Error bounds on the π population of S1 in thiopyrylium

Thiopyrylium, C₅H₅S⁺, is the planar ring S–CH–CH–CH–CH–CH, numbered 1 to 6 in that order. The ring atoms lie on a circle in the yz plane, with z pointing from its centre to S1 and numbers increasing from +z towards +y, and outside bonds are radial. Its bonds, and their symmetric copies, are S1–C2 = 1.69, C2–C3 = 1.39, C3–C4 = 1.40 and C–H = 1.09 Å. Ĥ is the Coulomb Hamiltonian of 6 π electrons (44 more are frozen) in 6 orbitals: π₁² π₂² π₃² of Hartree–Fock (RHF) in cc-pVDZ, and the 3 virtual π combinations closest to the STO-3G space. Its rounded integrals define a finite-basis problem, not the continuum one. Energies are in mEh, with totals counted from E(RHF) = −589.526 Eh. The Fock levels are π₁ −734 (33% on S1), π₂ −587 (40% on S1), π₃ −575 (28% each on C2 and C6), π₄ −97 (29% on C4), π₅ 9 (28% each on C3 and C5) and π₆ 198 (30% on C4). Percentages are uncertified weights of orbitals on atoms and, below, of vectors in excitations i → a of the RHF determinant (only the largest are listed).

ψ is the lowest of 95 ¹A₁ states (in C₂v), and A is the π population of S1, the number of electrons in its atomic orbital. Operators are projected on these states. Atomic orbitals are the valence STO-3G functions, projected on the active orbitals and Löwdin-orthogonalized. Enclose ⟨A⟩ in ψ from the means E, a and standard deviations σ, Δ of Ĥ, A in trial states φ: the normalized Møller–Plesset wavefunctions through a given order. A sharp floor under the second level may be used. Bounds are rounded outwards. Widths are taken from the printed bounds; other table entries, intermediate steps and diagnostics use unrounded values.

As an exception, ratios quoted in the text come from the printed numbers. Bounds on sin θ are rounded up, and the worst-case cos θ down.

The one-electron matrix of A has the rounded eigenvalues 0 (×5), 1. Filling the unrounded ones from either end with 3 pairs gives A₋ = 0 ≤ A ≤ A₊ = 2. Shell by shell, RHF gives 2×0.3289 (π₁) + 2×0.4042 (π₂) ≈ 1.466. The determinant's Δ² = 2×0.309² (π₂ → π₄) + 2×0.279² (π₁ → π₄) + 2×0.111² (π₂ → π₆) + 2×0.100² (π₁ → π₆) ≈ 0.626², and its σ² = 215² is 15% π₂ π₃ → π₄ π₅, 13% π₃² → π₅² and 12% π₁ π₃ → π₅ π₆. The second ¹A₁ level (72% π₂ → π₄), rounded down, is β = 214. A verified Cholesky factorization of Ĥ − β plus a rank-one term proves that only ψ lies below it (this step needs the whole matrix, and is not timed below).

Write ψ = φ cos θ + χ sin θ, with χ ⊥ φ. Any admixture of levels above β adds to the spread of φ's energy, so (Temple, Eckart) tan θ ≤ σ/(β − E), which for order 1 is 90.16/(214 + 49.3): at worst, sin θ = 0.3240 and cos θ = 0.9460. If B ⪰ 0 has mean b in φ, Cauchy–Schwarz gives ⟨B⟩ ≥ ⟨ψ|B|φ⟩²/b ≥ (b cos θ − Δ sin θ)²/b for a positive bracket (Weinhold). Here a = 1.464 and Δ = 0.5914. For B = A the bracket is 1.464×0.9460 − 0.5914×0.3240 = 1.193, so ⟨A⟩ ≥ 1.193²/1.464 ≈ 0.97. For B = 2 − A the bracket is 0.536×0.9460 − 0.5914×0.3240 = 0.315, so ⟨A⟩ ≤ 2 − 0.315²/0.536 ≈ 1.82.

The same steps for each trial state, with the milliseconds taken to find it, give:
φ | dimension | ms | E | σ | a | Δ | sin θ ≤ | lower | upper
RHF | 1 | <0.1 | 0.0 | 215 | 1.466 | 0.626 | 0.709 | 0.23 | A₊
order 1 | 31 | 0.1 | −49.3 | 90.2 | 1.464 | 0.591 | 0.324 | 0.97 | 1.82
order 2 | 89 | 0.2 | −58.0 | 45.5 | 1.448 | 0.582 | 0.166 | 1.22 | 1.64
order 3 | 95 | 0.2 | −60.2 | 25.0 | 1.435 | 0.579 | 0.0907 | 1.32 | 1.54
order 4 | 95 | 0.2 | −60.9 | 14.3 | 1.425 | 0.577 | 0.0518 | 1.36 | 1.49
order 6 | 95 | 0.3 | −61.1 | 4.81 | 1.413 | 0.576 | 0.0175 | 1.392 | 1.434
order 8 | 95 | 0.4 | −61.2 | 1.55 | 1.409 | 0.575 | 0.00563 | 1.402 | 1.416

The RHF value, 1.4661, is first excluded by order 6, and order 8 proves that correlation in this space lowers ⟨A⟩ by 0.050 to 0.065. The width at order 8 is 24% of 0.0589, the distance from RHF's 1.4661 to the uncertified true 1.4072.

Diagonalization (uncertified) gives E₀ = −61.17 and ⟨A⟩ = 1.4072, and locates the slack. For some of the trial states, the table compares the bound on sin θ that an exact E₀ would allow with the true value, and then shows what the error χ is made of and how much it changes ⟨A⟩:
φ | E − E₀ | Eckart's √((E − E₀)/(β − E₀)) | true sin θ | χ | unsigned cosine of χ and (A − a)φ | linear term, sin 2θ ⟨χ, Aφ⟩ | ⟨A⟩ − a
order 1 | 12 | 0.21 | 0.14 | 76% doubles | 0.32 | −0.052 | −0.056
order 2 | 3.2 | 0.11 | 0.078 | 64% doubles | 0.44 | −0.039 | −0.040
order 3 | 0.96 | 0.060 | 0.045 | 55% doubles | 0.52 | −0.027 | −0.027
order 4 | 0.32 | 0.034 | 0.026 | 50% doubles | 0.57 | −0.017 | −0.017
order 6 | 0.035 | 0.012 | 0.0087 | 45% doubles | 0.58 | −0.0058 | −0.0059

At order 2, the bound on sin θ is 2.1 times the truth: it allows for an error only 275 above E₀, while the root-mean-square excitation is 588.

With order 8's sin θ ≤ 0.00563, the same quantity at some other places (* averaged over equivalent places) is bounded too:
place | range | RHF | a | Δ | lower | upper
C2* | [0, 2] | 0.9144 | 0.9420 | 0.423 | 0.9372 | 0.9468
C3* | [0, 2] | 0.9514 | 0.9342 | 0.436 | 0.9292 | 0.9391
C4 | [0, 2] | 0.802 | 0.839 | 0.605 | 0.831 | 0.846

This proves the order C4 < {C3, C2} < S1.